Rydberg blockade on a triangulated polyhedron with 18 vertices, at detuning Δ = −1

Among 18 atoms, the blockaded pairs are the path 1–2–…–18, 1–3, 1–4, 1–10, 1–11, 2–8, 2–9, 2–10, 3–5, 3–8, 4–6, 4–11, 4–15, 5–7, 5–8, 6–15, 6–16, 7–16, 7–18, 8–18, 9–12, 9–13, 9–18, 10–12, 11–14, 11–15, 12–14, 13–17, 13–18, 14–17, 15–17, 16–18. No such pair may be doubly excited. In units of half the Rabi frequency, H = −Σ σˣᵢ − Δk on the allowed configurations, where k counts excited atoms and Δ = −1. Bound the lowest energy E₀.

Bounds, including those on Hψ/ψ, ⟨k⟩ and the cliques' levels, are rounded outwards (lower ones down, upper ones up). Widths come from the printed bounds.

Keeping the blockade only inside the cliques {1,10,11}, {2,3,8}, {4,5,6}, {7,16,18}, {9,12,13}, {14,15,17} enlarges the space, which can only lower the energy. Each clique is then a superatom whose drive grows as √size, with lowest level −(−1 + √(1 + 4×3))/2 > −1.303, so E₀ ≥ −6×1.303 = −7.818.

Off-diagonal elements are ≤ 0, so E₀ ≥ min Hψ/ψ for any ψ > 0 (Barta). The N(k) configurations with k excitations leave at most F(k) atoms free to be excited. Take ψ = 0.41ᵏ. Then Hψ/ψ (last column) is lowest for an excited set that leaves the most free:
k | N | such a set | its free atoms | F | −k/0.41 + k − 0.41F ≥
0 | 1 | {} | {1…18} | 18 | −7.38
1 | 18 | {1} | {5…9,12…18} | 12 | −6.36
2 | 105 | {1,5} | {9,12…18} | 8 | −6.16
3 | 226 | {1,5,9} | {14,15,16,17} | 4 | −5.96
4 | 150 | {3,9,11,17} | {6,7} | 2 | −6.58
5 | 12 | {1,5,9,14,16} | {} | 0 | −7.2
So this ψ gives E₀ ≥ −7.38. From above, ψ = 0.35ᵏ weights the rows by N×0.1225ᵏ ≈ 1, 2.21, 1.58, 0.415, 0.0338, 0.000331. The unrounded weights give ⟨k⟩ ≥ 1.288, so E₀ ≤ −(−1 + 2/0.35)⟨k⟩ ≤ −6.07.

Now let ψ be any function of k. Barta gives E₀ ≥ −6.39 if every ratio r(k) = ψ(k+1)/ψ(k) has F(k)r(k) ≤ 6.39 + k − k/r(k−1). Rounding each down:
  r(0) = 6.39/18 → 0.355
  r(1) = (6.39 + 1 − 1/0.355)/12 → 0.381
  r(2) = (6.39 + 2 − 2/0.381)/8 → 0.392
  r(3) = (6.39 + 3 − 3/0.392)/4 → 0.434
  r(4) = (6.39 + 4 − 4/0.434)/2 → 0.586
and finally 6.39 + 5 − 5/0.586 ≈ 2.9 ≥ 0. This is a tridiagonal eigenproblem with squared off-diagonals (k+1)F(k) = 18, 24, 24, 16, 10. Rayleigh's upper bound replaces F(k) by its mean (k+1)N(k+1)/N(k), giving 18, 2²×105/18 ≈ 23.3, 3²×226/105 ≈ 19.4, 4²×150/226 ≈ 10.6, 5²×12/150 ≈ 2.00.

Or each excited atom brings its own factor:
atoms | neighbours | factor | true occupation ≈
1, 2, 6, 7, 13, 14 | 1: {2,3,4,10,11} | 0.39 | 0.08
3, 5, 10, 12, 16, 17 | 3: {1,2,4,5,8} | 0.44 | 0.08
4, 8, 9, 11, 15, 18 | 4: {1,3,5,6,11,15} | 0.39 | 0.06
Of the 512 configurations, none is worse than the first of these three:
  none excited, all free: −12×0.39 − 6×0.44 ≥ −7.320
  {4,8,10,13,16} excited, none free: 5 − 3/0.39 − 2/0.44 ≥ −7.238
  {3,7,10,13,15} excited, none free: 5 − 2/0.44 − 3/0.39 ≥ −7.238
So E₀ ≥ −7.320, against −7.38 with one factor.

Barta's and Rayleigh's bounds, each optimized separately, with parameters counted after symmetry and widths relative to the 6.0936 that driving provably gains:
  ψ(k), from the two tridiagonal eigenvalues (5 parameters): [−6.3811, −6.0810], 4.9%
  a factor per excited atom (3 parameters): [−7.2888, −6.0805], 20%
  × a function of k (7 parameters): [−6.3397, −6.0862], 4.2%
  × a factor per free atom (10 parameters): [−6.1325, −6.0934], 0.64%
  × second-neighbour pair factors (16 parameters): [−6.1196, −6.0934], 0.43%
  eigenvector (all 512 configurations): [−6.0937, −6.0936]

Elsewhere ψ(k) gives [−3.53, −3.47] at Δ = −4, [−8.15, −7.60] at Δ = 0, [−13.92, −12.37] at Δ = 2 and [−100.50, −100.10] at Δ = 20. For large Δ the ends approach −5Δ − 10/Δ and −5Δ − 2.00/Δ.